Certifying the spin gap of a seven-site cluster with 11 bonds in the extended Hubbard model

The seven sites have one orbital each, and the 11 bonds are 1–2–3–4–5, 1–5, 1–6, 1–7, 2–6, 2–7, 3–6 and 3–7. The Hamiltonian is H = −t Σ hᵢⱼ + U Σ nᵢ↑nᵢ↓ + V Σ (nᵢ − 1)(nⱼ − 1), where hᵢⱼ = Σσ (c†ᵢσ cⱼσ + h.c.) hops along a bond. Here t = −1, U = 2 and V = 1 on the bonds, so energies are in units of |t|.

For seven electrons in this finite lattice model, E(S) is the lowest energy with total spin S. Which spin lies lowest, and by how much?

Bounds are rounded outwards (lower ones down, upper ones up, after a tiny safety margin that can shift even round values). Gaps and percentages come from the rounded numbers.

The one-electron levels are −2.169, −1.618, −1.284, 0, 0.618, 1.058 and 3.395, so seven free electrons leave an open shell, with one in the orbital at 0. That level is spanned by |6⟩ − |7⟩. The odd ring on sites 2, 3 and 6 puts the graph outside Lieb's theorem.

S | multiplets | free electrons | E(S) ≤ (numerical eigenvector)
1/2 | 784 | −10.14 | −8.288
3/2 | 392 | −8.24 | −6.837
5/2 | 48 | −5.56 | −4.571
7/2 | 1 | 0.00 | 0.001

The trial states suggest Δ = E(3/2) − E(1/2) ≈ 1.451, but a positive lower bound on Δ needs a lower bound on E(3/2) above −8.288. We minimize ⟨H⟩ over moments for which ⟨A†B⟩ is a positive semidefinite matrix, and verify the dual solution in interval arithmetic. The sector enters as ⟨A†Z⟩ = 0 for Z = Σnᵢ − 7 and the total Sᶻ − S and S⁺, which annihilate a multiplet's top state. Moments are averaged over the four permutations of the sites that preserve H. Rung 0 draws A and B from 1, cᵢσ, nᵢ, nᵢ↑nᵢ↓, cᵢ↑cᵢ↓ and the spins Sᵢ, and each later rung adds a family, all together with adjoints, spin-rotated images and i ↔ j.

rung | added | moments | seconds | E(1/2) ≥ | E(3/2) ≥ | Δ ≥ | Δ ≤
0 | – | 133 and 133 | 0.1 | −10.045 | −8.204 | 0.084 | 3.208
1 | nᵢ↓cᵢ↑ on the 7 sites | 187 and 187 | 0.1 | −9.593 | −7.957 | 0.331 | 2.756
2 | c†c and cc on all 21 pairs (the D, Q and G conditions) | 735 and 735 | 1.7 | −8.318 | −6.848 | 1.440 | 1.481
3 | Sᶻᵢcⱼ↑ + S⁻ᵢcⱼ↓ on the 11 bonds | 925 and 925 | 2.4 | −8.318 | −6.848 | 1.440 | 1.481
4 | nᵢcⱼ↑ on the 11 bonds | 1271 and 1271 | 3.8 | −8.310 | −6.847 | 1.441 | 1.473
5 | c†ⱼ↓cᵢ↑cᵢ↓ on the 11 bonds | 1729 and 1729 | 8.3 | −8.305 | −6.846 | 1.442 | 1.468
6 | Sᶻᵢcₖ↑ + S⁻ᵢcₖ↓ on the 10 pairs i, k two bonds apart | 2283 and 2283 | 16 | −8.300 | −6.845 | 1.443 | 1.463

Rung 0 is the first to prove Δ > 0, and the last bracket is 1.4% as wide as the expected gap. For the other spins, rung 0 without the condition on S⁺ gives E(S) ≥ −5.554 for all S ≥ 5/2. So the ground state is a doublet, and these bounds put every other spin at least 1.443 higher. Here the sectors are small enough for verified Cholesky factorizations of H − E. With the numerical eigenvectors they give −8.2886 ≤ E(1/2) ≤ −8.2885 and −6.8376 ≤ E(3/2) ≤ −6.8375, so 1.4509 ≤ Δ ≤ 1.4511. The differences of each rung's two lower bounds, 1.636, 1.470, 1.470, 1.463, 1.459 and 1.455 from rung 1 on, are only estimates. At rung 5, a rotation-invariant mixture with only ⟨S²⟩ ≥ 15/4 has 806 moments and gives E(3/2) ≥ −7.024, a loss of 0.178. Keeping Sᶻ = 3/2 but dropping the condition on S⁺ gives −6.846, with no loss at these digits.

Some uncertified moments at rung 6, beside the symmetry-averaged trial states', are:

moment | S = 1/2, optimum | S = 1/2, trial | S = 3/2, optimum | S = 3/2, trial
⟨Sᶻ₁⟩ | −0.006 | −0.006 | 0.194 | 0.194
⟨Sᶻ₂⟩ | −0.029 | −0.028 | 0.344 | 0.344
⟨Sᶻ₄⟩ | 0.001 | 0.0003 | 0.062 | 0.061
⟨Sᶻ₆⟩ | 0.269 | 0.270 | 0.322 | 0.323
⟨h₁₂⟩ | −0.761 | −0.764 | −0.552 | −0.555
⟨h₁₅⟩ | −1.277 | −1.281 | −0.795 | −0.794
⟨h₁₆⟩ | −0.615 | −0.615 | −0.767 | −0.768
⟨h₂₆⟩ | −0.989 | −0.991 | −0.372 | −0.370
⟨h₄₅⟩ | −1.360 | −1.364 | −1.582 | −1.590
electrons per orbital at −1.618 | 1.961 | 1.963 | 1.977 | 1.980
electrons per orbital at −1.284 | 1.978 | 1.981 | 1.014 | 1.012
electrons per orbital at 0.000 | 0.999 | 1.000 | 1.000 | 1.000
electrons per orbital at 0.618 | 0.046 | 0.041 | 0.996 | 0.999
electrons per orbital at 1.058 | 0.038 | 0.035 | 0.030 | 0.026

For other values of V the first rungs give these lower bounds on Δ.

V | E(1/2) ≤ | E(3/2) ≤ | difference | rung 1 | rung 2 | rung 3 | rung 4 | rung 5 | rung 6
0 | −7.106 | −5.746 | 1.360 | 0.946 | 1.336 | 1.338 | 1.342 | 1.347 | 1.352
0.25 | −7.363 | −5.983 | 1.380 | 0.839 | 1.361 | 1.362 | 1.367 | 1.370 | 1.374
0.5 | −7.643 | −6.241 | 1.402 | 0.710 | 1.386 | 1.386 | 1.389 | 1.392 | 1.395
2 | −10.161 | −8.438 | 1.723 | −0.686 | 1.677 | 1.677 | 1.682 | 1.683 | 1.687